Certified bond orders and charges of a seven-site cluster with 12 bonds in the Hubbard model

The seven sites have one orbital each, and the 12 bonds are 1–2–3–4–5, 1–3, 1–4, 2–4, 2–5, 2–7, 3–5, 3–7 and 4–6. The Hamiltonian is H = −t Σ hᵢⱼ + U Σ nᵢ↑nᵢ↓, where hᵢⱼ = Σσ (c†ᵢσ cⱼσ + h.c.) hops along a bond. Here t = −1 and U = 1, so energies are in units of |t|.

Consider the lowest state of this finite lattice model with six electrons and total spin S = Sᶻ = 0, or the equal mixture if there are several. We bound its expectation values of 12 local operators X, such as h₂₄, n₂, n₆↑n₆↓ and S₄·S₆. A bond's order is ⟨hᵢⱼ⟩/2.

Bounds are rounded outwards (lower ones down, upper ones up). Ratios and percentages come from the printed numbers.

The one-electron levels are −2, −1.694, −1, 0 (twice), 0.748 and 3.946, so six free electrons close a shell below a gap of 1.000. A Lanczos vector of spin 0 over 1225 determinants shows that the lowest singlet has ⟨H⟩ ≤ −7.8670, against −7.7985 for the best determinant found, a correlation energy of 0.0685. So that singlet's ⟨X⟩ lies between the least and greatest values over all moments that obey its ceiling on ⟨H⟩, make ⟨A†B⟩ a positive semidefinite matrix, and have ⟨A†Z⟩ = 0 for Z = Σnᵢ − 6 and the total Sᶻ and S⁺. They are also invariant under spin rotations and the four permutations of the sites that preserve H. A and B run over 1, cᵢσ, nᵢ, nᵢ↑nᵢ↓, cᵢ↑cᵢ↓ and the spins Sᵢ and the families below, together with adjoints, spin-rotated images and i ↔ j.

level | added | moments | ⟨H⟩ ≥ | room under the ceiling | room/correlation energy | seconds for all X
1 | nᵢ↓cᵢ↑ on the 7 sites | 126 | −7.9584 | 0.0914 | 133% | 1.3
2 | Sᶻᵢcⱼ↑ + S⁻ᵢcⱼ↓ on the 12 bonds | 279 | −7.8826 | 0.0156 | 23% | 3.2
3 | Sᶻᵢcₖ↑ + S⁻ᵢcₖ↓ on the 8 pairs i, k two bonds apart; nᵢcⱼ↑ on the 12 bonds; c†ⱼ↓cᵢ↑cᵢ↓ on the 12 bonds | 1000 | −7.8679 | 0.0009 | 1.3% | 36
4 | stationarity conditions, ⟨[H, A†B]⟩ = 0, true of any eigenstate, for A and B of the form cᵢ↑ or nᵢ↓cᵢ↑ | 1000 | −7.8678 | 0.0008 | 1.2% | 34

Each end of each interval on ⟨X⟩ has its own verified certificate.

X | free electrons | level 1 | level 2 | level 3 | level 4 | symmetry-averaged trial state
h₁₂ | −0.633 | [−0.74, −0.47] | [−0.665, −0.556] | [−0.6253, −0.5997] | [−0.6133, −0.6118] | −0.6127
h₁₄ | −0.782 | [−0.96, −0.52] | [−0.841, −0.663] | [−0.7729, −0.7308] | [−0.7533, −0.7508] | −0.7520
h₂₃ | −1.095 | [−1.32, −0.40] | [−1.261, −1.060] | [−1.2094, −1.1735] | [−1.1928, −1.1887] | −1.1917
h₂₄ | −0.492 | [−0.64, −0.21] | [−0.519, −0.344] | [−0.4542, −0.4132] | [−0.4350, −0.4325] | −0.4338
h₄₆ | −1.363 | [−1.69, −1.06] | [−1.54, −1.28] | [−1.4478, −1.3882] | [−1.4206, −1.4160] | −1.4188
h₂₄ − h₄₆ | 0.871 | [0.54, 1.37] | [0.81, 1.15] | [0.9446, 1.0240] | [0.9823, 0.9868] | 0.9850
n₂ | 1.452 | [1.03, 1.46] | [1.334, 1.434] | [1.3916, 1.4096] | [1.3992, 1.4014] | 1.4009
n₆ | 0.402 | [0.26, 0.91] | [0.39, 0.61] | [0.4665, 0.5145] | [0.4891, 0.4920] | 0.4903
n₂↑n₂↓ | 0.527 | [0.14, 0.52] | [0.422, 0.504] | [0.4696, 0.4847] | [0.4760, 0.4782] | 0.4776
n₆↑n₆↓ | 0.040 | [0.000, 0.136] | [0.015, 0.067] | [0.0330, 0.0452] | [0.0385, 0.0396] | 0.0390
S₂·S₄ | −0.023 | [−0.53, 0.53] | [−0.042, 0.003] | [−0.0197, −0.0134] | [−0.0183, −0.0148] | −0.0165
S₄·S₆ | −0.174 | [−0.53, 0.53] | [−0.273, −0.166] | [−0.2337, −0.2092] | [−0.2229, −0.2199] | −0.2215

Level 1 proves that ⟨h₂₄⟩ > ⟨h₄₆⟩. Level 3 proves that the interaction lowers ⟨S₄·S₆⟩. Subtracting level 4's intervals of h₂₄ and h₄₆ would give [0.9810, 0.9881], 1.58 times as wide as bounding the difference itself.

A worse trial state raises the ceiling. At level 3 the interval for h₄₆ then grows like this:

ceiling raised by | room | interval | width/√room
0 | 0.0009 | [−1.4478, −1.3882] | 2.0
0.0009 | 0.0018 | [−1.4602, −1.3750] | 2.0
0.003 | 0.0039 | [−1.4797, −1.3536] | 2.0
0.01 | 0.0109 | [−1.5192, −1.3078] | 2.0

From the first row to the third, the width goes as the room to the power 0.51, near the ½ expected if the least energy at fixed ⟨X⟩ is quadratic in ⟨X⟩.